Quantum Max Cut on a graph with 7 vertices and 13 edges

On 7 qubits, hᵢⱼ = (1 − SWAPᵢⱼ)/2 projects on a singlet. Bound the top eigenvalue λ of Σ hᵢⱼ over the 13 edges 1–2, 1–6, 1–7, 2–3, 2–7, 3–4, 3–5, 3–7, 4–5, 4–6, 5–6, 5–7, 6–7.

Bounds are rounded outwards (lower ones down, upper ones up). Percentages come from the printed bounds, and the share of λ that the matching achieves is rounded down.

Any state's score bounds λ from below. A maximum cut, {1,4,5,7} | {2,3,6}, misses 1–7, 2–3, 4–5, 5–7, and scores 9/2 as a product state. Singlets on the matching 1–7, 3–5, 4–6 leave 1/4 on the other edges, and score 3 + 10/4 = 5.5.

From above, a star of d edges has Σh ≤ (d+1)/2, so the positive parts of 2⟨h⟩ − 1 form a fractional matching. Its dual, yᵢ + yⱼ ≥ 1 with y = 1/2 on every vertex, gives λ ≤ (13 + 3.5)/2 = 8.25.

Squares of Hermitian operators are nonnegative, and expand by h² = h and {hᵢⱼ, hᵢₖ} = (hᵢⱼ + hᵢₖ − hⱼₖ)/2. Images are under (1 2)(3 6).
  (7 − 4(h₁₂ + h₁₆ + h₁₇))² = 49 − 24(h₁₂ + h₁₆ + h₁₇) − 8(h₂₆ + h₂₇ + h₆₇), weight 3, 2 images
  (5 − 3(h₃₄ + h₄₆) − 2h₄₅)² = 25 − 13.5(h₃₄ + h₄₆) − 10h₄₅ − 3(h₃₅ + h₅₆) − 4.5h₃₆, weight 7
  (2 − (h₃₅ + h₄₅ + h₅₆ + h₅₇))² = 4 − 1.5(h₃₅ + h₄₅ + h₅₆ + h₅₇) − 0.5(h₃₄ + h₃₆ + h₃₇ + h₄₆ + h₄₇ + h₆₇), weight 38
  (6 − 3(h₁₆ + h₄₆ + h₅₆) − 2h₆₇)² = 36 − 15(h₁₆ + h₄₆ + h₅₆) − 11h₆₇ − 4.5(h₁₄ + h₁₅ + h₄₅) − 3(h₁₇ + h₄₇ + h₅₇), weight 2, 2 images
  (3 − 2(h₁₆ + h₁₇ + h₆₇))² = 9 − 6(h₁₆ + h₁₇ + h₆₇), weight 7, 2 images
  (3 − 2(h₃₅ + h₃₇ + h₅₇))² = 9 − 6(h₃₅ + h₃₇ + h₅₇), weight 6, 2 images
The weighted sum is ≥ 0, with constant 2×3×49 + 7×25 + 38×4 + 2×2×36 + 2×7×9 + 2×6×9 = 999. Dropping non-edges, each coefficient of −h should reach 144:
  1–2: 2×3×24 = 144
  1–6, 2–3: 3×24 + 2×15 + 7×6 = 144
  1–7, 2–7: 3×24 + 3×8 + 2×3 + 7×6 = 144
  3–4, 4–6: 7×13.5 + 38×0.5 + 2×15 = 143.5, short by 0.5 each
  3–5, 5–6: 7×3 + 38×1.5 + 2×15 + 6×6 = 144
  3–7, 6–7: 3×8 + 38×0.5 + 2×11 + 7×6 + 6×6 = 143, short by 1 each
  4–5: 7×10 + 38×1.5 + 2×2×4.5 = 145
  5–7: 38×1.5 + 2×2×3 + 2×6×6 = 141, short by 3
Since h ≤ 1, λ ≤ (999 + 6)/144 < 6.9792.

Diagonalization certifies 6.18059 ≤ λ ≤ 6.18060. Measured from the lower end, the stars are 33% off and these squares 13%. At level k of a hierarchy, a semidefinite program finds the best sum of squares of degree-k polynomials in Paulis or swaps:
  Pauli level 1 (13 moments): λ ≤ 7.8673, 27% off
  swap level 1 (70 moments): λ ≤ 6.4797, 4.8% off
  Pauli level 2 (70 moments): λ ≤ 6.4243, 3.9% off
  swap level 2 (127 moments, 0.7 s): λ ≤ 6.18060, <0.001% off

Uncertified ⟨h⟩ at swap level 1 (in brackets, the top eigenstate), for one edge of each symmetry class: 0.62 (0.88) on 1–2, 0.65 (0.41) on 1–6, 0.39 (0.30) on 1–7, 0.58 (0.55) on 3–4, 0.34 (0.06) on 3–5, 0.38 (0.58) on 3–7, 0.50 (0.78) on 4–5, 0.69 (0.70) on 5–7. The relaxation puts 7.770 on the 21 pairs within {1…7}, where a total spin ≥ 1/2 allows (7 − 1)(7 + 3)/8 = 7.5. That constraint alone gives 6.3452, closing 45% of the gap.

Total spin 7/2 scores 0. For each lower total spin S, the top eigenvalue, and its bound from swap level 1 with ⟨hS²⟩ = S(S+1)⟨h⟩ imposed:
  S = 5/2, irrep [6,1], dimension 7 − 1 = 6: x/2 ≈ 3.158, where x⁴ − 18x³ + 116x² − 312x + 287 = 0; bound 3.159
  S = 3/2, irrep [5,2], dimension 21 − 7 = 14: 5.151; bound 5.194
  S = 1/2, irrep [4,3], dimension 35 − 21 = 14: 6.181; bound 6.323
Only S = 1/2 has a bound reaching λ.

By the printed squares alone, the matching achieves 5.5/6.9792 ≥ 78.8% of λ.